Is there a gap in a qutrit chain with the move 02 ↔ 11?

Each site of an infinite chain has the states |0⟩, |1⟩, |2⟩, and H = Σhᵢ, where hᵢ acts on 2 consecutive sites as 3P₁ + (1/2)P₂, with orthogonal projectors on
P₁: |02⟩ − 2|11⟩
P₂: |12⟩
Bound Δ, the infimum of the positive spectrum over all finite defects and domain walls between zero-energy states.

All bounds are rounded outwards (lower ones down, upper ones up). The percentage width comes from the printed bounds.

The moves conserve the count N(1) + 2N(2). Up to period 3, the repeating patterns on which no term acts are 0, 2, 01 and 001.

Upper bounds. H maps a finite defect in such patterns only to other shapes and positions of it, and any positive level among these is at least Δ. A search of thousands of defects for low levels gave these examples:
- …000 2 000… and …000 11 000… form a closed class, which stays in place. On it 5H = [[3,−6], [−6,12]]. Here there is 1 zero mode, and the next level is 3.
- …000 1 222… cannot move. On it H = 1/2.
- …000 222… and …000 11 222… form a closed class, which stays in place. On it 10H = [[6,−12], [−12,29]]. Here the lowest level is (35 − √1105)/20 ≤ 0.0879230.

On 3 sites, h₁+h₂ splits the strings on which it acts into connected classes:
002 011 (and 2 more with this spectrum): [[3,−6], [−6,12]]/5, eigenvalues 0, 3
012 (and 4 more with this spectrum): 1/2
021 102 111: [[3,0,−6], [0,3,−6], [−6,−6,24]]/5, eigenvalues 0, 3/5, 27/5
022 112: [[6,−12], [−12,29]]/10, characteristic polynomial 10x² − 35x + 3, eigenvalues (35 − √1105)/20, (35 + √1105)/20

Lower bounds. Let εₘ be the least nonzero level of m consecutive terms with open ends. Terms more than 1 apart commute, so their products are ≥ 0, and ‖h‖ ≤ 3. Squaring the block and adding its translates, as Knabe did, then gives Δ ≥ (mεₘ − 3)/(m − 1), which no length below makes positive. More flexibly, a semidefinite program makes Σᵢⱼhᵢhⱼ/(m − |i − j|) − γΣhᵢ/m + Y⊗1 − 1⊗Y ≥ 0 on the block, where Y acts on the excited states of m − 1 terms, within each class of strings that they connect. Over all translates Y cancels and only distant products are missing, so H² ≥ γH and Δ ≥ γ.
m | largest matrix | εₘ ≥ | in the class of | unknowns in Y | γ | seconds
2 | 3 | 0.0879 | 022 | 2 | fails (≈ −1.8) | 0.01
3 | 5 | 0.0879 | 0022 | 14 | fails (≈ −0.11) | 0.02
4 | 8 | 0.0879 | 00022 | 68 | 0.0879229 | 0.3
5 | 13 | 0.0879 | 000022 | – | not run | 0.06
6 | 21 | 0.0879 | 0000022 | – | not run | 0.1
7 | 34 | 0.0879 | 00000022 | – | not run | 0.3

What mattered at m = 4. Each version of that inequality is limited by a worst block state (uncertified), whose products at distance 0, 1, … add up to about the best γ, in units of its energy. With Y = 0 it has 19, 31, 31, 19% of its energy on successive terms, whereas Y forces equal shares.
version | % of its energy in the leading parts of h | products by distance | γ
Y = 0 | P₁: 100 | 3.000, −3.717, 0.339, ≈0 | none
no products beyond distance 1 | P₁: 100 | 3.000, −3.796 | none
full | P₂: 88, P₁: 12 | 0.8099, −0.7220, ≈0, ≈0 | 0.0879229

So 0.0879229 ≤ Δ ≤ 0.0879230, a width of under 0.001% of the upper bound.